Exactly solvable pieces for the spin-3/2 Heisenberg model on a bond-depleted face-centred cubic lattice, J = (1, 1, 1)

Spins 3/2 sit on an infinite face-centred cubic lattice with 2/9 of its bonds removed. Its 3D cell has three sites (A, B1, B2), and B1(−1,0,0) is B1 shifted by (−1,0,0) cells. Each cell's 14 bonds form three symmetry classes:
class 1, J₁ = 1: A–B1, A–B1(−1,0,0), A–B1(0,−1,0), A–B1(−1,−1,0), A–B2, A–B2(−1,0,0), A–B2(0,−1,0), A–B2(−1,−1,0) (making sheets)
class 2, J₂ = 1: B1–B2(0,0,1), B1–B2(1,0,1), B1–B2(0,1,1), B1–B2(1,1,1) (making sheets)
class 3, J₃ = 1: A–A(1,0,0), A–A(0,1,0) (making sheets)
H = Σ J Sᵢ·Sⱼ counts each bond once, with ħ = 1. Bound the ground-state energy per site, e.

Decimal bounds are rounded outwards (lower ones down, upper ones up). Gaps and percentages come from the printed numbers.

Let cₖ be the mean of ⟨S·S⟩ over class k. The classes have 8/3, 4/3 and 2/3 bonds per site, so e = (8/3)c₁ + (4/3)c₂ + (2/3)c₃. An operator inequality on a small piece, averaged over its symmetry copies, constrains c₁, c₂ and c₃ in any state. Minimizing e under such constraints gives a lower bound. A piece's sites are numbered as listed, and a sum of spins shares its letter with its quantum number.

Single bonds allow −15/4 ≤ c₁, c₂, c₃ ≤ 9/4, so e ≥ −35/2, with the optimum c = (−15/4, −15/4, −15/4).

Stars.
(a) On the eight-arm star {B1, A, A(1,0,0), A(0,1,0), B2(0,0,1), A(1,1,0), B2(1,0,1), B2(0,1,1), B2(1,1,1)}, K = S₂+…+S₉ and T = S₁+K give S₁·K = (1/2)T(T+1) − (1/2)K(K+1) − 15/8, with minimum −39/2 at (K, T) = (12, 21/2) (next −18 at (11, 19/2), then −33/2 at (10, 17/2)). Its bonds 1–2, 1–3, 1–4, 1–6 (class 1) and 1–5, 1–7, 1–8, 1–9 (class 2) give 4c₁ + 4c₂ ≥ −39/2, which the last optimum's −30 violates.
(b) On the twelve-arm star {A, B1, B2, A(1,0,0), A(−1,0,0), A(0,1,0), A(0,−1,0), B1(−1,0,0), B1(0,−1,0), B2(−1,0,0), B2(0,−1,0), B1(−1,−1,0), B2(−1,−1,0)}, K = S₂+…+S₁₃ and T = S₁+K give S₁·K = (1/2)T(T+1) − (1/2)K(K+1) − 15/8, with minimum −57/2 at (K, T) = (18, 33/2) (next −27 at (17, 31/2), then −51/2 at (16, 29/2)). Its eight class-1 and four class-3 bonds give 8c₁ + 4c₃ ≥ −57/2, which the last optimum's −45 violates.
By (a) and (b), e = (1/3)(4c₁ + 4c₂) + (1/6)(8c₁ + 4c₃) ≥ −13/2 − 19/4 = −45/4, now at c = (−39/16, −39/16, −9/4).

Simplices.
(c) On the triangle {A, B2, A(1,0,0)}, T = S₁+S₂+S₃ gives S₁·S₂ + S₁·S₃ + S₂·S₃ = (1/2)T(T+1) − 45/8, with minimum −21/4 at T = 1/2 (next −15/4 at 3/2, then −5/4 at 5/2). Its bonds 1–2, 2–3 (class 1) and 1–3 (class 3) give 2c₁ + c₃ ≥ −21/4, which the last optimum's −57/8 violates.
By (a) and (c), e = (1/3)(4c₁ + 4c₂) + (2/3)(2c₁ + c₃) ≥ −13/2 − 7/2 = −10, now at c = (−39/16, −39/16, −3/8).

Complete multipartite pieces.
(d) On the square pyramid {A, B1, B2, A(1,0,0), A(0,1,0)}, K = S₂+S₃, L = S₄+S₅ and T = S₁+K+L give S₁·K + S₁·L + K·L = (1/2)T(T+1) − (1/2)L(L+1) − (1/2)K(K+1) − 15/8, with minimum −27/2 at (K, L, T) = (3, 3, 1/2) (next −12 at (3, 3, 3/2)). Its bonds 1–2, 1–3, 2–4, 2–5, 3–4, 3–5 (class 1) and 1–4, 1–5 (class 3) give 6c₁ + 2c₃ ≥ −27/2, which the last optimum's −123/8 violates.
The new optimum also rests on a piece of an earlier kind.
(e) On the four-arm star {B1, B2(0,0,1), B2(1,0,1), B2(0,1,1), B2(1,1,1)}, K = S₂+S₃+S₄+S₅ and T = S₁+K give S₁·K = (1/2)T(T+1) − (1/2)K(K+1) − 15/8, with minimum −21/2 at (K, T) = (6, 9/2) (next −9 at (5, 7/2), then −15/2 at (4, 5/2)). Its four bonds of class 2 give 4c₂ ≥ −21/2, which the last optimum's −39/4 satisfies.
By (e), (a) and (d), e = (1/6)(4c₂) + (1/6)(4c₁ + 4c₂) + (1/3)(6c₁ + 2c₃) ≥ −7/4 − 13/4 − 9/2 = −19/2, now at c = (−9/4, −21/8, 0).

Pieces with weighted inner bonds.
(f) On the 6-site piece {A, A(1,0,0), B1, B2, B1(0,−1,0), B2(0,−1,0)}, K = S₁+S₂, L = S₃+S₄+S₅+S₆ and T = K+L give 3K·L + 7S₁·S₂ = (3/2)T(T+1) − (3/2)L(L+1) + 2K(K+1) − 105/4, with minimum −189/4 at (K, L, T) = (2, 6, 4) and (3, 6, 3) (next −165/4 at (2, 5, 3)). Its bonds 1–3, 1–4, 1–5, 1–6, 2–3, 2–4, 2–5, 2–6 (class 1) and 1–2 (class 3), counted with their weights, give 24c₁ + 7c₃ ≥ −189/4, which the last optimum's −54 violates.
(g) On the 9-site piece {B1, B2(0,0,1), B2(1,0,1), B2(0,1,1), B2(1,1,1), A, A(0,1,0), A(1,0,0), A(1,1,0)}, K = S₆+S₇, L = S₈+S₉, M = S₂+S₃+S₄+S₅+K+L and T = S₁+M give 2S₁·M + S₈·S₉ + S₆·S₇ = T(T+1) − M(M+1) + (1/2)L(L+1) + (1/2)K(K+1) − 45/4, with minimum −69/2 at (K, L, M, T) = (2, 2, 10, 17/2), (2, 3, 11, 19/2) and (3, 3, 12, 21/2) (next −67/2 at (1, 2, 9, 15/2) and (1, 3, 10, 17/2)), up to swapping like groups of sites. Its bonds 1–6, 1–7, 1–8, 1–9 (class 1), 1–2, 1–3, 1–4, 1–5 (class 2) and 6–7, 8–9 (class 3), counted with their weights, give 8c₁ + 8c₂ + 2c₃ ≥ −69/2, which the last optimum's −39 violates.
The new optimum also rests on a piece of an earlier kind.
(h) The eight-arm star {A, B1, B2, B1(−1,0,0), B1(0,−1,0), B2(−1,0,0), B2(0,−1,0), B1(−1,−1,0), B2(−1,−1,0)} has the levels of (a). Its eight bonds of class 1 give 8c₁ ≥ −39/2, which the last optimum's −18 satisfies.
By (h), (f) and (g), e = (1/42)(8c₁) + (1/21)(24c₁ + 7c₃) + (1/6)(8c₁ + 8c₂ + 2c₃) ≥ −13/28 − 9/4 − 23/4 = −237/28, now at c = (−39/16, −255/112, 45/28).

Trial states give upper bounds.
Put B1 and B2 down and A up, reversing with each step along the third axis. Then 8 of 8, 4 of 4 and 0 of 2 bonds are antiparallel, so c = (−9/4, −9/4, 9/4) and e ≤ −15/2 = −7.5.
On each antiparallel bond, with i up and j down, now apply exp(−2iθ SˣᵢSʸⱼ), and write s = sin θ, u = cos θ. These gates commute, and a partner of spin S shortens a site's mean spin by u^(2S). Summing 2S over a site's partners gives m = 24. With g = uᵐ⁻¹, a gated bond's ⟨S·S⟩ is multiplied by gᵢgⱼ + s(gᵢ + gⱼ), and any other's by u^(2S) for each partner that its ends don't share:
  c₁ = −(9/4)u⁴⁶ − (9/2)su²³
  c₂ = −(9/4)u⁴⁶ − (9/2)su²³
  c₃ = (9/4)u²⁴
At s = 0.05, c ≈ (−2.34274, −2.34274, 2.18342) and e ≤ −7.9153.

Each row keeps the pieces above it, except in the last column. Gaps run from the exact fractions above to the −7.9153 of the gated state, relative to its magnitude.
pieces added | inequalities kept for these pieces (the strongest for each left side) | e ≥ | gap | e ≥ from these and single bonds
single bonds | 6 | −17.5000 | 121% | −17.5000
stars | 13 | −11.2500 | 42% | −11.2500
simplices | 1 | −10.0000 | 26% | −13.5000
complete multipartite pieces | 10 | −9.5000 | 20% | −10.0000
pieces with weighted inner bonds | 126 | −8.4643 | 6.9% | −8.5000
The last column also rests on:
  2c₁ + 4c₂ ≥ −33/2, from equal weights on the complete bipartite graph of 2 + 3 sites {B1, B1(1,0,0), A(1,0,0), B2(1,0,1), B2(1,1,1)}
  for simplices, e = (4/3)c₁ + (4/3)c₂ + (2/3)(2c₁ + c₃) ≥ −5 − 5 − 7/2 = −27/2
  for complete multipartite pieces, e = (1/3)(2c₁ + 4c₂) + (1/3)(6c₁ + 2c₃) ≥ −11/2 − 9/2 = −10
  for pieces with weighted inner bonds, e = (1/18)(−c₃) + (1/18)(24c₁ + 7c₃) + (1/6)(8c₁ + 8c₂ + 2c₃) ≥ −1/8 − 21/8 − 23/4 = −17/2
Of the inequalities kept in all rows together, 141 aren't printed above, as no bound in the table needs them.

So −8.4643 ≤ e ≤ −7.9153. The gated state leaves slack 0.7581 in (h), 6.3082 in (f) and 1.3830 in (g). Multiplied by 1/42, 1/21 and 1/6, that is 3%, 55% and 42% of the gap of 0.5490. With e ≤ −7.9153, single bonds and the lettered inequalities force −2.438 ≤ c₁ ≤ −0.718; −2.625 ≤ c₂ ≤ −1.865.